Stark shift of 4-chlorostyrene at 10 kV/cm

Treat 4-chlorostyrene (SMILES C=Cc1ccc(Cl)cc1), with the dihedral C–C–C–C near 0°, as a rigid rotor with principal axes a, b and c, ignoring nuclear spin and any torsion or inversion (whose tunnelling can average away a component of a real dipole). Its calculated dipole (B3LYP/def2-SVPD) is 1.67 D along the a axis and 0.15 D along the b axis. With no angular momentum about the field, a state is a function of the field's direction n = (x, y, z) in the frame (a, b, c). In GHz, with its rounded rotational constants, a coupling of 0.5034 per D·kV/cm and L = −i n×∇ on the unit sphere,

H = 5 L_x² + 0.683 L_y² + 0.601 L_z² − 8.41x − 0.76y.

Bound its lowest eigenvalue E, and how well 10 kV/cm orients the dipole. All claims are about this model, not about experiment.

Bounds, including derived ones and any figure marked "at least", are rounded outwards (lower ones down, upper ones up), and the field term's minimum is rounded down. Gaps and percentages come from the printed bounds.

The field term alone gives E ≥ −8.44428. To use the kinetic energy, take Barta's bound E ≥ min Hψ/ψ with ψ = exp(k·n). The linear part of this local energy is (1.284k_x − 8.41)x + (5.601k_y − 0.76)y, when k_z = 0, and the rest is −5(n×k)_x² − 0.683(n×k)_y² − 0.601(n×k)_z². Cancelling the linear part, with k ≈ (6.55, 0.136, 0), proves E ≥ −29.4, worse than before. The better choice k = (2.2, 0.09, 0) has

Hψ/ψ ≈ −5.5852x − 0.2559y − 0.0049x² + 0.238xy − 2.9088y² − 3.3462z².

Add 3.347(x² + y² + z² − 1), which is zero, and complete the squares:

3.342(x + 0.03561y − 0.8356)² + 0.4339(y − 0.06573)² + 0.00078z² − 5.6823.

Done in exact fractions, this gives E ≥ −5.683.

From above, k = (2.55, 0.1, 0) has |⟨n⟩| = coth 2|k| − 1/(2|k|) = 0.8041459, with |k| = 2.551960, and energy (0.8041459/2.551960)(0.642·2.55² + 2.8005·0.1² − 8.41·2.55 − 0.76·0.1). Hence E ≤ −5.4573.

For a convergent ladder, keep the spherical harmonics up to J, and within the rest replace the field term by its minimum, about −8.44428. That lowers H and leaves only shell J + 1 coupled; higher shells lie above 0.601(J + 2)(J + 3) − 8.44428. At J = 0 the coupled levels solve E = −8.41²/[3(−7.160 − E)] − 0.76²/[3(−2.843 − E)], the rest of shell 1 lies at −2.761, and the bound is the least of all these.

J | lower | Ritz (upper) | gap/|E| | time
0 | −9.7 | 0 | 177% | 5 ms
1 | −7.8 | −4.2 | 66% | 6 ms
2 | −5.85 | −5.27 | 11% | 5 ms
3 | −5.482 | −5.449 | 0.60% | 6 ms
4 | −5.4669 | −5.4657 | 0.022% | 8 ms
5 | −5.466508 | −5.466484 | 0.00044% | 10 ms
6 | −5.4665018 | −5.4665014 | 7.3×10⁻⁶% | 10 ms

So the exponentials miss E by 4.0% from below and 0.17% from above, and the ladder passes them at J = 3 and J = 4. Second-order perturbation theory, −(8.41²/1.284 + 0.76²/5.601)/3 = −18.4, is too low by at least 12. Harmonic libration about the field, with quanta 3.186 and 3.482, gives half their sum less 8.44428, or −5.11, too high by at least 0.35. Taken alone, the dipole along a gives [−5.4545, −5.4544] and the dipole along b gives [−0.034261, −0.034260]; their sum is too low by at least 0.022.

E is concave in the field, and its slope against the relative field is −√(8.41² + 0.76²)⟨cos⟩, for the angle between dipole and field. At 9.9 and 10.1 kV/cm it is at least −5.39876 and −5.534328, against at most −5.466501 midway. So (−5.39876 + 5.466501)/0.01 ≤ √(8.41² + 0.76²)⟨cos⟩ ≤ (−5.466501 + 5.534328)/0.01, and for 4-chlorostyrene ⟨cos⟩ lies in [0.8022, 0.8033]. The last Ritz state has ⟨n⟩ = (0.803, 0.032, 0), uncertified, for a dipole along (0.996, 0.09, 0). The next eigenvalue of this H, 1.284 above E without a field, lies in [0.328598, 0.328627] by the last row's matrices, which is 5.79509 to 5.79513 above it.

Gaps and ratios use the printed bounds unless stated. Intermediate decimals and uncertified values are each rounded from full precision. The comparisons with E use the table's best bounds, which are tighter than the worked exponentials'.